Raising a lower bound with T1 and T2 operators, a few at a time: one N=S bond and one lone pair of the molecule [SiH3]N=S

The molecule H₃NSSi (SMILES [SiH3]N=S). Its heavy atoms lie in the xy plane. Bond lengths in Å: N–S 1.54. We keep 6 electrons in 5 localized RHF/6-31G* orbitals, and freeze the other 34. Filled in the mean field: 1 = σ(N–S), 2 = πz(N–S), 3 = p(S). Empty: 4 = πz*(N–S), 5 = σ*(N–S).

Let a_p and b_p remove an up and a down electron from orbital p, and E_pq = a_p†a_q + b_p†b_q. Then H = Σ h_pq E_pq + ½ Σ (pq|rs) (E_pq E_rs − δ_qr E_ps) is defined by these rounded integrals, with h_pq = h_qp and (pq|rs) = (qp|rs) = (rs|pq). Any others are set to zero. That can drop small repulsion integrals, apart from their mean field, which we add to h. With that and the rounding, this H is only a model of the active space. Energies are in millihartree.
h11 = −3453, h22 = −2555, h33 = −2323, h44 = −2321, h55 = −2254, h13 = 1, h15 = −87, h24 = −76
(11|11) = 757, (11|22) = 502, (11|33) = 393, (11|44) = 492, (11|55) = 599, (22|22) = 440, (22|33) = 352, (22|44) = 442, (22|55) = 447, (33|33) = 477, (33|44) = 355, (33|55) = 403, (44|44) = 471, (44|55) = 459, (55|55) = 542
(12|12) = 54, (13|13) = 17, (14|14) = 22, (15|15) = 136, (23|23) = 13, (24|24) = 141, (25|25) = 26, (34|34) = 14, (35|35) = 25, (45|45) = 30
(11|15) = 101, (11|24) = 85, (22|15) = 41, (22|24) = 48, (33|15) = −58, (33|24) = −69, (44|15) = 60, (44|24) = 65, (55|15) = 57, (55|24) = 39
(12|14) = 17, (12|25) = −2, (12|45) = 35, (13|35) = −18, (14|25) = 19, (14|45) = 12, (15|24) = 105, (23|34) = −13

E₀ is the lowest energy of this finite-basis H for 6 electrons with total spin 0. ⟨H⟩ is linear in the moments γ_pq = ⟨E_pq⟩ and Γ(pq|rs) = ⟨E_pq E_rs⟩ − δ_qr γ_ps, the spin-free one- and two-electron reduced density matrices (RDMs). As H is real, we can take the state to be real, with γ_pq = γ_qp and Γ(pq|rs) = Γ(rs|pq) = Γ(qp|sr). Minimizing ⟨H⟩ over all values of the moments that meet a chosen set of necessary conditions is a semidefinite program, and gives a lower bound (the variational 2-RDM method, or bootstrap).

Our operators are the excitations E_pq, the triplet excitations M_pq = √6 b_p†a_q, the singlet pairs S_pq = b_q a_p + b_p a_q, the triplet pairs T_pq = √6 a_q a_p, the hole pairs S† and T†, and c_p = √2 a_p and c†. The square roots only clear fractions. Averaging a state over all directions of its spin leaves γ and Γ unchanged, so we always do so, for trial states too. Then γ and Γ determine the averages of our operators' products, through ⟨a_p†a_q⟩ = γ_pq/2, ⟨a_p†b_r†b_s a_q⟩ = [2Γ(pq|rs) + Γ(ps|rq)]/6 and ⟨a_p†a_r†a_s a_q⟩ = [Γ(pq|rs) − Γ(ps|rq)]/6, and the same with a and b exchanged.

The N-representability conditions that we impose are:
- Sum rules, two for the number of electrons and one for the total spin: Σ γ_pp = 6, Σ_r Γ(pq|rr) = 5γ_pq and Σ_r Γ(pr|rq) = −γ_pq.
- The square O†O has ⟨O†O⟩ ≥ 0 for every real combination O of the operators in a chosen basis, so that their moment matrix ⟨A†B⟩ is positive semidefinite. It has a block for each type of operator, and the constant 1 counts as type E. Complete blocks give the P (S, T), Q (S†, T†) and G (E, M) conditions.

For a cubic operator O, the three-body terms cancel in the anticommutator {O†, O} = O†O + OO†, which we take as its square. So ⟨{O†, O}⟩ ≥ 0 is one more condition on the same moments (Erdahl). Cubic operators in the basis get blocks of their own, with entries ⟨{A†, B}⟩. The blocks Ec and Ma hold the products E_pq c_r (spin 1/2) and M_pq a_r (spin 3/2), and if complete they give the T2 condition. Sc and Ta hold S_pq c_r (spin 1/2) and T_pq a_r (spin 3/2), and give T1. Not all are independent, as S_pq c_r + S_qr c_p + S_rp c_q = 0. As in the T2′ condition, block Ec can also take linear operators L′ and L″, through ⟨(O + L′)†(O + L′) + (O + L″)(O + L″)†⟩ ≥ 0. We still write this as ⟨{O†, O}⟩, counting L′ and L″ among O's terms and marking them, as in c1′ and c1″.

This H is small enough to diagonalize, so we do that first. To make a trial state, we take the main kets of the exact lowest state, and optimize and round their amplitudes. This trial state, which we don't normalize, gives an upper bound. In its kets, pq creates the singlet pair a_p†b_q† + a_q†b_p†, and pp creates a_p†b_p†.
ψ = 1000|11 22 33⟩ − 218|11 33 44⟩ − 59|22 33 55⟩ − 35|15 24 33⟩ + 25|12 33 45⟩ − 23|11 22 44⟩ + 22|33 44 55⟩ − 19|11 22 55⟩ − 19|11 33 55⟩ + 16|11 24 33⟩ − 10|22 33 44⟩ − 7|15 22 33⟩ + 5|11 44 55⟩ + 4|15 22 44⟩ − 3|24 33 55⟩
Its energy is U ≈ −10227.800, and its correlation energy, counted from its first ket, is 60. The orbitals hold 1.98, 1.90, 2.00, 0.10 and 0.02 electrons. By the gap we mean U minus the lower bound, and by a gain or loss a rise or fall of the lower bound. We also use E₀ to judge our progress and decide when to stop.

We start with every linear and quadratic operator in the basis. The bound is then −10229.763.

At each step we look for single operators or small groups that would rule out the current minimizer, and shortlist them, mainly by cheap estimates that use ψ. We try each candidate by solving again, and keep the one that raises the bound most per operator. Those that we show or work through are picked afterwards: the winner, and a sample that favours large gains and violations. Choices are made before rounding, and ties or very near ties are broken arbitrarily. Gains, losses and computed bounds follow from the rounded gaps, so a very small gain or loss shows as zero. Moments, matrix entries, weights and other diagnostics are each rounded from unrounded values, so they can disagree in the last digits, or show as zero when small. Numbers are computed in floating point unless they are called proved. Proved bounds are rounded outwards, and the windows between them come from the printed numbers, as do percentages. By the minimizer we mean the optimal moments, taken near their analytic centre if they aren't unique.

The dual solution is a certificate: it writes ⟨H⟩ as the bound plus nonnegative terms, such as weighted squares. A term's slack is its value in ψ, so the slacks add up to the gap and show where the bound, or ψ, falls short. In a tight certificate, an operator's square can therefore have a large weight only if the operator nearly annihilates ψ. A certificate's split into squares isn't unique, so squares that we quote in different places can come from different splits. If a square averages to −v at the minimizer, forcing it up to zero should raise the bound by about kv²/2, where k is its stiffness. A new operator often gains more than that, since it allows other squares too. One extra solve gives the stiffness of every square: 1/k = gᵀ(∇²Φ)⁻¹g, where g is the gradient of that average with respect to the independent moments, and Φ = −μ Σ log det is the interior-point solver's barrier, summed over the blocks and scalar inequalities, at the central path's point with μ = gap/200.

Step 1. The gap is 1.963. We try 23 candidates, and show 6.
Slack in each block or other part of the certificate, leaving out any that rounds to zero: E 1.44, M 0.09, S 0.07, S† 0.14, T† 0.22.
add | lowest eigenvector of the enlarged matrix | eigenvalue −v | eigenvector's square in ψ | k | kv²/2 | gain
E25c1 | E25c1 | −0.0034 | 0.0023 | 11000 | 0.064 | 0.065
E41c5 | E41c5 | −0.0039 | 0.0036 | 4000 | 0.030 | 0.037
M11a4, M54a5 | 0.9 M54a5 − 0.4 M11a4 | −0.0038 | 0.00032 | 10000 | 0.072 | 0.125
M33a4 | M33a4 | −0.0033 | 0 | 5200 | 0.028 | 0.027
M41a4, M51a5 | 0.9 M51a5 + 0.4 M41a4 | −0.0030 | 0.00027 | 16000 | 0.072 | 0.134
S25c1 | S25c1 | −0.0027 | 0.0019 | 2900 | 0.011 | 0.009
We keep M41a4 and M51a5. The new certificate has M41a4 in the square of M51a5 + 0.44 M41a4, with weight 75.

Step 2. The gap is 1.829. We try 24 candidates, and show 6.
Terms with most slack, taking at most one from each block: the square of E24 + 0.93 E15 + 0.57 E11 − 1.71 + … with weight 158 has 0.64; the square of T15† + 0.38 T24† + … with weight 137 has 0.25.
The minimizer has Γ(14|41) = −0.108 (−0.101 in ψ; coefficient 22 in ⟨H⟩, counting every term with this moment) and Γ(44|55) = 0.018 (0.012 in ψ). For A = E41c5,
⟨{A†, A}⟩ = 2γ44 + Γ(11|55) + 2Γ(14|41) − Γ(44|55) = −0.0017
So O = A has ⟨{O†, O}⟩ = −0.0017, against 0.0036 in ψ.
Adding E41c5 would give the enlarged matrix the lowest eigenvalue −0.0017, whose eigenvector's square has stiffness 10000, which suggests a gain of 0.014. It gains 0.017.
Other candidates:
add | eigenvector | −v | in ψ | k | kv²/2 | gain
M12a4 | 0.9 M51a5 + 0.4 M41a4 − 0.3 M12a4 | −0.00053 | 0.0010 | 38000 | 0.005 | 0.014
M12a5, M21a5, M54a5 | 0.8 M21a5 − 0.6 M54a5 − 0.08 M12a5 | −0.0066 | 0.00042 | 6700 | 0.15 | 0.189
M33a4 | M33a4 | −0.0032 | 0 | 6900 | 0.035 | 0.043
M52a4 | 0.8 M52a4 − 0.5 M51a5 − 0.4 M41a4 | −0.0025 | 0.0023 | 3300 | 0.010 | 0.044
S33c1, S55c1 | S55c1 + 0.03 S33c1 | −0.0066 | 0.0044 | 8100 | 0.18 | 0.092
We keep M12a5, M21a5 and M54a5. The new certificate has M12a5 in the square of M21a5 − 0.73 M54a5 − 0.11 M12a5, with weight 33, and its cross terms with M12a5 supply 22 of the coefficient 54 of Γ(12|12) in ⟨H⟩.

Step 3. The gap is 1.640. We try 36 candidates, and show 7.
(a) The minimizer has Γ(12|21) = −1.869 (−1.878 in ψ; coefficient 54 in ⟨H⟩) and Γ(25|52) = −0.0207 (−0.0174 in ψ; coefficient 26 in ⟨H⟩). For A = M21a2 and B = M51a5,
⟨{A†, A}⟩ = 3γ22 − Γ(11|22) − 2Γ(12|21) − 3Γ(22|22) = 0.008
⟨{A†, B}⟩ = −Γ(22|55) − 2Γ(25|52) = 0.0131, ⟨{B†, B}⟩ = 3γ55 − Γ(11|55) − 2Γ(15|51) − 3Γ(55|55) = 0.009
So O = A − B has ⟨{O†, O}⟩ = −0.0092, against 0.0026 in ψ.
Adding M21a2 would give eigenvalue −0.0050 and stiffness 7200, so we expect 0.090. It gains 0.109.
(b) The minimizer has Γ(14|41) = −0.108 (−0.101 in ψ; coefficient 22 in ⟨H⟩) and Γ(44|55) = 0.017 (0.012 in ψ). For A = E41c5,
⟨{A†, A}⟩ = 2γ44 + Γ(11|55) + 2Γ(14|41) − Γ(44|55) = −0.0019
So O = A has ⟨{O†, O}⟩ = −0.0019, against 0.0036 in ψ.
Adding E41c5 would give eigenvalue −0.0019 and stiffness 9300, so we expect 0.017. It gains 0.026.
Gains from other candidates: M22a4 → 0.030; M31a3 → 0.109; M33a5 → 0.009; S14c2 → 0.022; S33c1 and S55c1 → 0.065.
We keep M21a2, which takes two electrons from σ(N–S) and πz(N–S) and puts one into πz(N–S). The new certificate has M21a2 in the square of M51a5 − 0.75 M21a2 + 0.04 M41a4, with weight 35.

Step 4. The gap is 1.531. We try 32 candidates, and show 13.
(a) The minimizer has Γ(14|41) = −0.107 (−0.101 in ψ; coefficient 22 in ⟨H⟩) and Γ(44|44) = 0.097 (0.091 in ψ). For A = M11a5 and B = M44a5,
⟨{A†, A}⟩ = 3γ11 − 3Γ(11|11) − Γ(11|55) − 2Γ(15|51) = 0.005
⟨{A†, B}⟩ = −Γ(11|44) − 2Γ(14|41) = 0.0127, ⟨{B†, B}⟩ = 3γ44 − 3Γ(44|44) − Γ(44|55) − 2Γ(45|54) = 0.012
So O = A − 0.8B has ⟨{O†, O}⟩ = −0.0076, against 0.0011 in ψ.
Adding M11a5 and M44a5 would give eigenvalue −0.0058 and stiffness 6600, so we expect 0.11. They gain 0.148, and separately they gain 0.061 and 0.037.
(b) The minimizer has Γ(12|21) = −1.870 (−1.878 in ψ; coefficient 54 in ⟨H⟩). For A = M11a5 and B = M22a5,
⟨{A†, A}⟩ = 3γ11 − 3Γ(11|11) − Γ(11|55) − 2Γ(15|51) = 0.0054
⟨{A†, B}⟩ = −Γ(11|22) − 2Γ(12|21) = −0.0200, ⟨{B†, B}⟩ = 3γ22 − 3Γ(22|22) − Γ(22|55) − 2Γ(25|52) = 0.043
So O = A + 0.4B has ⟨{O†, O}⟩ = −0.0037, against 0.00025 in ψ.
Adding M11a5 and M22a5 would give eigenvalue −0.0040 and stiffness 24000, so we expect 0.19. They gain 0.208, and separately they gain 0.061 and 0.045.
Gains from other candidates: E14c3 → 0.003; E41c5 → 0.017; M11a2, M32a3 and M42a4 → 0.154; M11a5 → 0.061; M12a4 → 0.006; M21a4 → 0.051; M22a5 → 0.045; M33a4 → 0.025; M41a5 → 0.016; M44a5 → 0.037; S33c1 and S55c1 → 0.044.
We keep M11a5 and M22a5.

Step 5. The gap is 1.323. We try 26 candidates, and show 7.
Slack by part: E 0.77, M 0.02, S 0.08, S† 0.23, T† 0.16, Ma 0.06.
(a) The minimizer has Γ(44|44) = 0.097 (0.091 in ψ) and Γ(24|24) = −0.424 (−0.412 in ψ; coefficient 141 in ⟨H⟩). For A = M41a4, B = M42a5 and C = M24a5,
⟨{A†, A}⟩ = 3γ44 − Γ(11|44) − 2Γ(14|41) − 3Γ(44|44) = 0.0404
⟨{A†, B}⟩ = Γ(12|45) − Γ(15|42) = −0.0989, ⟨{B†, B}⟩ = 3γ44 − 2Γ(22|44) + Γ(22|55) − Γ(24|42) − Γ(25|52) − 2Γ(44|55) − Γ(45|54) = 0.3030
⟨{A†, C}⟩ = Γ(14|25) + 2Γ(15|24) = −0.354, ⟨{B†, C}⟩ = −3Γ(24|24) = 1.271, ⟨{C†, C}⟩ = 3γ22 − 2Γ(22|44) − 2Γ(22|55) − Γ(24|42) − Γ(25|52) + Γ(44|55) − Γ(45|54) = 5.63
So O = A + B − 0.17C has ⟨{O†, O}⟩ = −0.0035, against 0.0058 in ψ.
Adding M24a5 and M42a5 would give eigenvalue −0.0060 and stiffness 6400, so we expect 0.12. They gain 0.172, and separately they gain 0.015 and 0.037.
(b) The minimizer has Γ(44|44) = 0.097 (0.091 in ψ) and Γ(24|24) = −0.424 (−0.412 in ψ; coefficient 141 in ⟨H⟩). For A = M41a4, B = M42a5, C = M24a5 and D = M21a4,
⟨{A†, A}⟩ = 3γ44 − Γ(11|44) − 2Γ(14|41) − 3Γ(44|44) = 0.0404
⟨{A†, B}⟩ = Γ(12|45) − Γ(15|42) = −0.0989, ⟨{B†, B}⟩ = 3γ44 − 2Γ(22|44) + Γ(22|55) − Γ(24|42) − Γ(25|52) − 2Γ(44|55) − Γ(45|54) = 0.3030
⟨{A†, C}⟩ = Γ(14|25) + 2Γ(15|24) = −0.354, ⟨{B†, C}⟩ = −3Γ(24|24) = 1.271, ⟨{C†, C}⟩ = 3γ22 − 2Γ(22|44) − 2Γ(22|55) − Γ(24|42) − Γ(25|52) + Γ(44|55) − Γ(45|54) = 5.63
⟨{A†, D}⟩ = 3γ24 − 2Γ(11|24) − Γ(12|41) − 3Γ(24|44) = 0.035, ⟨{B†, D}⟩ = 0, ⟨{C†, D}⟩ = Γ(12|25) + Γ(14|45) + 2Γ(15|22) − Γ(15|44) = −0.04, ⟨{D†, D}⟩ = 3γ22 − 2Γ(11|22) + Γ(11|44) − Γ(12|21) − Γ(14|41) − 2Γ(22|44) − Γ(24|42) = 0.30
So O = A + B − 0.16C − 0.1D has ⟨{O†, O}⟩ = −0.0090, against 0.0021 in ψ.
Adding M21a4, M24a5 and M42a5 would give eigenvalue −0.0072 and stiffness 8000, so we expect 0.21. They gain 0.317, and separately they gain 0.045, 0.015 and 0.037.
Gains from other candidates: M11a4 → 0.008; M14a5 → 0.018; M21a4 → 0.045; M21a4 and M41a2 → 0.211; M33a5 → 0.005.
We keep M21a4, M24a5 and M42a5. To see why M42a5 and M24a5 go together, note that (M42a5)†|11 33 44⟩ = −(M24a5)†|11 22 33⟩. These kets have amplitudes −218 and 1000 in ψ, so they cancel in the adjoint of M42a5 − 0.22 M24a5. Its square averages to 0.019 in ψ, against 0.29 for M42a5 alone. The new certificate has M24a5 in the square of M42a5 − 0.75 M21a2 + 0.6 M41a4 − 0.15 M24a5 + …, with weight 28, and its cross terms with M24a5 supply 26 of the coefficient 141 of Γ(24|24) in ⟨H⟩.

Step 6. The gap is 1.006. We try 26 candidates, and show 9.
Terms with most slack: the square of E15 + 0.36 E24 + 0.2 E44 − 0.73 + … with weight 451 has 0.32; the square of S33† + 0.69 S11† − 0.15 S22† + 0.07 S55† + … with weight 73 has 0.11.
(a) The minimizer has Γ(22|55) = 0.0282 (0.0250 in ψ) and Γ(44|55) = 0.0148 (0.0122 in ψ). For A = M52a4, B = M42a5 and C = M24a5,
⟨{A†, A}⟩ = 3γ55 + Γ(22|44) − 2Γ(22|55) − Γ(24|42) − Γ(25|52) − 2Γ(44|55) − Γ(45|54) = 0.0019
⟨{A†, B}⟩ = −3Γ(45|45) = −0.0267, ⟨{B†, B}⟩ = 3γ44 − 2Γ(22|44) + Γ(22|55) − Γ(24|42) − Γ(25|52) − 2Γ(44|55) − Γ(45|54) = 0.300
⟨{A†, C}⟩ = 3Γ(25|25) = −0.098, ⟨{B†, C}⟩ = −3Γ(24|24) = 1.253, ⟨{C†, C}⟩ = 3γ22 − 2Γ(22|44) − 2Γ(22|55) − Γ(24|42) − Γ(25|52) + Γ(44|55) − Γ(45|54) = 5.63
So O = A + 0.2B − 0.03C has ⟨{O†, O}⟩ = −0.00087, against 0.0024 in ψ.
Adding M52a4 would give eigenvalue −0.0025 and stiffness 2200, so we expect 0.007. It gains 0.037.
(b) The minimizer has Γ(24|24) = −0.418 (−0.412 in ψ; coefficient 141 in ⟨H⟩) and Γ(15|42) = 0.0512 (0.0490 in ψ; coefficient 210 in ⟨H⟩). For A = M21a4, B = M22a5, C = M51a5 and D = M41a2,
⟨{A†, A}⟩ = 3γ22 − 2Γ(11|22) + Γ(11|44) − Γ(12|21) − Γ(14|41) − 2Γ(22|44) − Γ(24|42) = 0.2982
⟨{A†, B}⟩ = Γ(12|45) − Γ(15|42) = −0.09685, ⟨{B†, B}⟩ = 3γ22 − 3Γ(22|22) − Γ(22|55) − 2Γ(25|52) = 0.0421
⟨{A†, C}⟩ = −Γ(24|55) − 2Γ(25|54) = −0.00367, ⟨{B†, C}⟩ = −2Γ(12|25) − Γ(15|22) = −0.00262, ⟨{C†, C}⟩ = 3γ55 − Γ(11|55) − 2Γ(15|51) − 3Γ(55|55) = 0.0070
⟨{A†, D}⟩ = −3Γ(24|24) = 1.2527, ⟨{B†, D}⟩ = Γ(14|25) + 2Γ(15|24) = −0.3541, ⟨{C†, D}⟩ = −Γ(24|55) − 2Γ(25|54) = −0.0037, ⟨{D†, D}⟩ = 3γ44 + Γ(11|22) − 2Γ(11|44) − Γ(12|21) − Γ(14|41) − 2Γ(22|44) − Γ(24|42) = 5.634
So O = A + B + 0.8C − 0.16D has ⟨{O†, O}⟩ = −0.0014, against 0.0021 in ψ.
Adding M41a2 would give eigenvalue −0.0017 and stiffness 30000, so we expect 0.043. It gains 0.083.
Gains from other candidates: M11a2 and M52a5 → 0.030; M12a4 → 0.015; M32a3 → 0.003; M33a5 → 0.009; M51a2 → 0.003; S33c1, S44c1 and S55c1 → 0.061; S33c1 and S55c1 → 0.005.
We keep M41a2, which takes two electrons from σ(N–S) and πz(N–S) and puts one into πz*(N–S). Note that M21a4|11 33 44⟩ = −M41a2|11 22 33⟩. These kets have amplitudes −218 and 1000 in ψ, so they cancel in M21a4 − 0.22 M41a2. Its square averages to 0.017 in ψ, against 0.29 for M21a4 alone. The new certificate has M41a2 in the square of M22a5 + 0.89 M21a4 − 0.88 M42a5 − 0.13 M41a2 + …, with weight 23, and its cross terms with M41a2 supply 5.2 of the coefficient 24 of Γ(14|45) in ⟨H⟩.

Step 7. The gap is 0.923. We try 27 candidates, and show 6.
Slack by part: E 0.35, M 0.06, S 0.06, S† 0.25, T† 0.11, Ma 0.09.
Gains from some candidates: M32a3 → 0.001; M41a5 → 0.001; M41a5 and M51a4 → 0.032; M42a4 → 0.014; M52a4 → 0.035; S33c1 and S55c1 → 0.016.
A larger group can help where its members can't. So when progress is slow, we may also add many of a block's operators at once, and repeatedly drop those that the certificate needs least. Of the groups along the way that are small enough for one step (never over 14) and keep over 15% of the gain that the pruning starts with, we take the one that gains most per operator. Blocks that are hardly violated or lack fewer than four operators are left out. A dash means that the operators added gain too little to be worth pruning, or that pruning left no such group. In block Ec the pruning starts from only 64 of the missing operators.
block | lowest eigenvalue if complete | missing operators | gain from all | group left by pruning | its gain | per operator
Ec | −0.0058 | 135 | 0.856 | E11c1, E15c5, E21c2, E24c1, E24c5, E25c4, E33c1, E42c1, E42c5, E44c1, E44c5, E51c1, c1′, c5″ | 0.044 | 0.0031
Ma | −0.0044 | 38 | 0.351 | M12a4, M13a4, M31a4, M32a5, M52a3 | 0.159 | 0.032
Sc | −0.0071 | 50 | 0.319 | S33c1, S44c1, S55c1 | 0.119 | 0.040
We keep S33c1, S44c1 and S55c1.

Step 8. The gap is 0.804. We try 37 candidates.
As a check, we then solve for each operator not yet in block Ma, with these gains: M11a2 → 0.000; M11a3 → 0.000; M11a4 → 0.003; M12a3 → 0.000; M12a4 → 0.037; M13a4 → 0.000; M13a5 → 0.000; M14a5 → 0.006; M21a3 → 0.000; M22a3 → 0.000; M22a4 → 0.003; M23a4 → 0.000; M23a5 → 0.000; M31a2 → 0.000; M31a3 → 0.000; M31a4 → 0.000; M31a5 → 0.000; M32a3 → 0.000; M32a4 → 0.000; M32a5 → 0.000; M33a4 → 0.000; M33a5 → 0.001; M34a5 → 0.000; M41a3 → 0.000; M41a5 → 0.000; M42a3 → 0.000; M42a4 → 0.014; M43a4 → 0.000; M43a5 → 0.000; M44a5 → 0.001; M51a2 → 0.000; M51a3 → 0.000; M51a4 → 0.001; M52a3 → 0.000; M52a4 → 0.003; M52a5 → 0.003; M53a4 → 0.000; M53a5 → 0.000.
The best of these is also the best of our candidates. We keep M12a4, which takes two electrons from πz(N–S) and πz*(N–S) and puts one into σ(N–S). Since M12a4 puts an electron into the nearly full σ(N–S), and its adjoint puts an electron into the nearly full πz(N–S), both nearly annihilate ψ, and its square averages to only 0.0027 there. The new certificate has M12a4 in the square of M12a4 − 0.43 M22a5 − 0.31 M11a5 − 0.19 M41a4 + …, with weight 19, and its cross terms with M12a4 supply 20 of the coefficient 70 of Γ(12|54) in ⟨H⟩.

Step 9. The gap is 0.767. We try 52 candidates, and show 12.
(a) The minimizer has Γ(22|55) = 0.0275 (0.0250 in ψ). For A = M21a5, B = M11a4 and C = M12a5,
⟨{A†, A}⟩ = 3γ22 − 2Γ(11|22) + Γ(11|55) − Γ(12|21) − Γ(15|51) − 2Γ(22|55) − Γ(25|52) = 0.00206
⟨{A†, B}⟩ = −2Γ(12|54) − Γ(14|52) = 0.01016, ⟨{B†, B}⟩ = 3γ11 − 3Γ(11|11) − Γ(11|44) − 2Γ(14|41) = 0.0430
⟨{A†, C}⟩ = −3Γ(12|12) = −0.0178, ⟨{B†, C}⟩ = Γ(12|45) − Γ(15|42) = −0.096, ⟨{C†, C}⟩ = 3γ11 − 2Γ(11|22) − 2Γ(11|55) − Γ(12|21) − Γ(15|51) + Γ(22|55) − Γ(25|52) = 0.29
So O = A − 0.4B − 0.06C has ⟨{O†, O}⟩ = −0.00062, against 0.00025 in ψ.
Adding M11a4 would give eigenvalue −0.00062 and stiffness 81000, so we expect 0.016. It gains 0.018.
(b) The minimizer has γ55 = 0.0205 (0.0192 in ψ) and Γ(35|35) = −0.052 (−0.038 in ψ; coefficient 25 in ⟨H⟩). For A = S55c1, B = S45c2, C = S33c1 and D = S22c1,
⟨{A†, A}⟩ = 8 − 4γ11 − 8γ55 + 4Γ(11|55) + 4Γ(55|55) = 0.00843
⟨{A†, B}⟩ = 2Γ(12|54) = −0.0097, ⟨{B†, B}⟩ = 4 − 2γ22 − 2γ44 − 2γ55 + Γ(22|44) + Γ(22|55) + 2Γ(44|55) + 2Γ(45|54) = 0.028
⟨{A†, C}⟩ = 4Γ(35|35) = −0.2090, ⟨{B†, C}⟩ = 0, ⟨{C†, C}⟩ = 8 − 4γ11 − 8γ33 + 4Γ(11|33) + 4Γ(33|33) = 7.92
⟨{A†, D}⟩ = 4Γ(25|25) = −0.148, ⟨{B†, D}⟩ = −2Γ(14|25) − 2Γ(15|24) = 0.33, ⟨{C†, D}⟩ = 4Γ(23|23) = 0.04, ⟨{D†, D}⟩ = 8 − 4γ11 − 8γ22 + 4Γ(11|22) + 4Γ(22|22) = 7.52
So O = A + 0.2B + 0.03C + 0.01D has ⟨{O†, O}⟩ = −0.00061, against 0.0010 in ψ.
Adding S22c1 and S45c2 would give eigenvalue −0.0012 and stiffness 32000, so we expect 0.023. They gain 0.046, and separately they gain 0.001 and 0.017.
Gains from other candidates: M11a2, M32a3 and M52a5 → 0.023; M31a5 → 0.001; M32a3 → 0.001; M42a4 → 0.004; S12c3, S25c3 and S45c3 → 0.067; S12c3, S34c5 and S45c3 → 0.049; S12c3 and S45c3 → 0.043; S22c1, S22c5 and S45c2 → 0.051; S24c5 → 0.012; S45c2 → 0.017.
We keep S22c1 and S45c2. Note that S55c1|11 33 55⟩ = S22c1|11 22 33⟩. These kets have amplitudes −19 and 1000 in ψ, so they cancel in S55c1 + 0.019 S22c1. Its square averages to 0.0036 in ψ, against 0.0064 for S55c1 alone. The new certificate has S22c1 in the square of S55c1 + 0.3 S45c2 + 0.07 S44c1 + 0.022 S22c1 + …, with weight 75, and its cross terms with S22c1 supply 13 of the coefficient 26 of Γ(25|25) in ⟨H⟩.

Step 10. The gap is 0.721. We try 53 candidates, and show 6.
add | eigenvector | −v | in ψ | k | kv²/2 | gain
M41a5 | 0.9 M21a5 − 0.4 M54a5 − 0.2 M41a5 + … | −0.00015 | 0.00037 | 93000 | 0.001 | 0.000
M44a5, M52a4 | 0.7 M52a4 − 0.5 M44a5 + 0.3 M21a4 + 0.3 M11a5 + … | −0.0024 | 0.00085 | 1300 | 0.004 | 0.023
M51a2 | M21a5 + 0.09 M54a5 + 0.05 M12a5 − 0.019 M51a2 | −0.00061 | 0.00014 | 72000 | 0.013 | 0.009
M52a4 | 0.8 M52a4 + 0.4 M22a5 + 0.3 M11a5 + 0.3 M42a5 + … | −0.0015 | 0.00086 | 2400 | 0.003 | 0.011
S12c3, S25c3, S45c3 | S45c3 − 0.2 S25c3 + 0.08 S12c3 | −0.0022 | 0.0010 | 14000 | 0.034 | 0.051
S22c5 | 0.9 S55c1 + 0.4 S45c2 + 0.2 S44c1 + 0.021 S22c5 + … | −0.00011 | 0.00029 | 310000 | 0.002 | 0.005
We keep S12c3, S25c3 and S45c3. Note that S45c3|12 33 45⟩ = −2 S12c3|11 22 33⟩ and S45c3|15 24 33⟩ = S12c3|11 22 33⟩. In ψ, |12 33 45⟩, |15 24 33⟩ and |11 22 33⟩ have amplitudes 25, −35 and 1000, so they cancel in S45c3 + 0.085 S12c3. Its square averages to 0.00088 in ψ, against 0.029 for S45c3 alone. The new certificate has S12c3 in the square of S45c3 − 0.17 S25c3 + 0.09 S12c3, with weight 38, and its cross terms with S12c3 supply 13 of the coefficient 38 of Γ(14|25) in ⟨H⟩.

Step 11. The gap is 0.670. We try 58 candidates, and show 12.
Terms with most slack: the square of E15 + 0.33 E24 + 0.21 E11 − 0.77 + … with weight 478 has 0.31; the square of S12† + 0.09 S45† + 0.06 S14† + … with weight 196 has 0.08.
(a) The minimizer has Γ(22|55) = 0.0275 (0.0250 in ψ). For A = M21a5, B = M11a4 and C = M12a5,
⟨{A†, A}⟩ = 3γ22 − 2Γ(11|22) + Γ(11|55) − Γ(12|21) − Γ(15|51) − 2Γ(22|55) − Γ(25|52) = 0.00184
⟨{A†, B}⟩ = −2Γ(12|54) − Γ(14|52) = 0.00918, ⟨{B†, B}⟩ = 3γ11 − 3Γ(11|11) − Γ(11|44) − 2Γ(14|41) = 0.0440
⟨{A†, C}⟩ = −3Γ(12|12) = −0.0173, ⟨{B†, C}⟩ = Γ(12|45) − Γ(15|42) = −0.0956, ⟨{C†, C}⟩ = 3γ11 − 2Γ(11|22) − 2Γ(11|55) − Γ(12|21) − Γ(15|51) + Γ(22|55) − Γ(25|52) = 0.29
So O = A − 0.3B − 0.03C has ⟨{O†, O}⟩ = −0.00013, against 0.00024 in ψ.
Adding M11a4 would give eigenvalue −0.00015 and stiffness 76000, so we expect 0.001. It gains 0.000.
(b) For A = M11a5, B = M33a5 and C = M22a5,
⟨{A†, A}⟩ = 3γ11 − 3Γ(11|11) − Γ(11|55) − 2Γ(15|51) = 0.00662
⟨{A†, B}⟩ = −Γ(11|33) − 2Γ(13|31) = −0.00129, ⟨{B†, B}⟩ = 3γ33 − 3Γ(33|33) − Γ(33|55) − 2Γ(35|53) = 0.0026
⟨{A†, C}⟩ = −Γ(11|22) − 2Γ(12|21) = −0.01639, ⟨{B†, C}⟩ = −Γ(22|33) − 2Γ(23|32) = −0.0005, ⟨{C†, C}⟩ = 3γ22 − 3Γ(22|22) − Γ(22|55) − 2Γ(25|52) = 0.0420
So O = A + 0.5B + 0.4C has ⟨{O†, O}⟩ = −0.00061, against 0.00025 in ψ.
Adding M33a5 would give eigenvalue −0.00061 and stiffness 39000, so we expect 0.007. It gains 0.018.
Gains from other candidates: M11a2 and M42a4 → 0.007; M11a3 → 0.000; M42a4 and M52a5 → 0.005; M44a5 → 0.018; M51a2 → 0.006; S14c5 → 0.000; S14c5 and S15c4 → 0.001; S33c5 → 0.010; S34c5 → 0.001; S55c3 → 0.000.
We keep M33a5, which takes two electrons from p(S) and σ*(N–S) and puts one into p(S).

Step 12. The gap is 0.652. We try 48 candidates, and show 10.
add | eigenvector | −v | in ψ | k | kv²/2 | gain
M11a3 | 0.8 M51a5 + 0.4 M21a4 + 0.3 M22a5 + 0.05 M11a3 + … | −0.000061 | 0.00026 | 130000 | <0.001 | 0.000
M13a5 | 0.8 M51a5 − 0.3 M11a5 + 0.3 M21a4 + 0.08 M13a5 + … | −0.00016 | 0.00029 | 87000 | 0.001 | 0.001
M31a5 | 0.8 M51a5 + 0.3 M21a4 − 0.3 M11a5 − 0.2 M31a5 + … | −0.00019 | 0.00029 | 10000 | <0.001 | 0.000
M52a4 | 0.7 M52a4 + 0.5 M42a5 − 0.2 M21a4 + 0.2 M41a4 + … | −0.00078 | 0.00027 | 5400 | 0.002 | 0.004
S14c2 | 0.9 S55c1 + 0.3 S45c2 − 0.2 S14c2 + 0.1 S44c1 + … | −0.000065 | 0.00037 | 20000 | <0.001 | 0.000
S14c3 | S45c3 − 0.2 S25c3 + 0.08 S12c3 + 0.03 S14c3 | −0.00011 | 0.0010 | 230000 | 0.001 | 0.005
S24c1 | 0.9 S55c1 + 0.3 S45c2 + 0.1 S44c1 + 0.05 S24c1 + … | −0.000064 | 0.00022 | 72000 | <0.001 | 0.001
S33c5 | S55c1 + 0.3 S45c2 + 0.09 S33c5 + 0.04 S44c1 + … | −0.00065 | 0.00075 | 65000 | 0.014 | 0.024
S44c2 | S45c3 + 0.2 S44c2 − 0.1 S25c3 + 0.08 S12c3 | −0.00025 | 0.0012 | 21000 | 0.001 | 0.000
S45c1 | S45c3 − 0.1 S25c3 + 0.08 S12c3 − 0.04 S45c1 | −0.000056 | 0.0010 | 150000 | <0.001 | 0.000
We keep S33c5, which takes three electrons from p(S) and σ*(N–S). Since S33c5 takes an electron from the nearly empty σ*(N–S), and its adjoint puts an electron into the nearly full p(S), both nearly annihilate ψ, and its square averages to only 0.078 there. The new certificate has S33c5 in the square of S55c1 + 0.24 S45c2 + 0.03 S33c5 + …, with weight 86, and its cross terms with S33c5 supply −24 of the coefficient −36 of Γ(13|53) in ⟨H⟩.

At steps 1 and 9 we also tried adding many operators at once and pruning them, but got no better small group. With 23 operators added, the bound is −10228.428 and the gap is 0.628. We stop here, after trying two more steps and undoing them, because they gain little per operator. The first one's best candidate, S14c3, would gain only 0.004. Adding many operators at once and pruning them gives no better small group.

To judge what completing one block would gain, we can add up kv²/2 over the negative eigenvectors that it would have at the last minimizer:
block | lowest eigenvalue | Σ kv²/2 | gain
Ec | −0.0050 | 0.24 | 0.561
Ma | −0.0021 | 0.022 | 0.057
Sc | −0.0025 | 0.018 | 0.043
Ta | 0.0001 | 0 | 0.000
Completing every cubic block would leave a gap of 0.058.

To see which of the first 11 choices still matter, we take each out of the final basis in turn:
operators | gain when added | loss if removed now
M41a4, M51a5 | 0.134 | 0.452
M12a5, M21a5, M54a5 | 0.189 | 0.000
M21a2 | 0.109 | 0.050
M11a5, M22a5 | 0.208 | 0.269
M21a4, M24a5, M42a5 | 0.317 | 0.310
M41a2 | 0.083 | 0.119
S33c1, S44c1, S55c1 | 0.119 | 0.258
M12a4 | 0.037 | 0.047
S22c1, S45c2 | 0.046 | 0.046
S12c3, S25c3, S45c3 | 0.051 | 0.063
M33a5 | 0.018 | 0.032

Call an orbital full if it holds over 1.5 electrons in ψ, empty if under 0.5, and otherwise half-full. This is what the bound loses when a whole class of operators is taken out of the basis, leaving aside the constant and any linear operators:
block | takes electrons from | puts them into | operators | loss
Ma | empty, full | full | 7 | 0.378
Ma | full, full | full | 1 | 0.050
Ma | empty, empty | full | 1 | 0.102
Ma | full, full | empty | 1 | 0.119
Ma | empty, full | empty | 3 | 0.528
Ma | empty, empty | empty | 1 | 0.000
Sc | full, full, full | – | 3 | 0.265
Sc | empty, full, full | – | 2 | 0.044
Sc | empty, empty, full | – | 4 | 0.265

The sum-of-squares certificate for the conditions that we chose, rounded to rational numbers and verified in exact arithmetic, proves E₀ ≥ −10228.429. These are some of its main squares:
weight | operator | slack
480 | E15 + 0.33 E24 + 0.2 E11 − 0.74 + … | 0.31
121 | M51a5 + 0.27 M41a4 − 0.17 M11a5 − 0.14 M21a2 + … | 0.005
87 | M11a5 + 0.59 M22a5 + 0.17 M33a5 − 0.14 M12a4 + … | 0.003
86 | S55c1 + 0.24 S45c2 + 0.03 S33c5 + … | 0.02
50 | S45c3 − 0.12 S25c3 + 0.09 S12c3 | 0.05
34 | M21a4 + 0.9 M22a5 − 0.54 M42a5 − 0.42 M41a4 + … | 0.03

With the trial state, we have proved −10228.429 ≤ E₀ ≤ −10227.799, a window of 0.630, or 1.1% of ψ's correlation energy. Our earlier diagonalization gave E₀ ≈ −10227.831, so the lower bound is off by 0.598 and the upper by 0.032.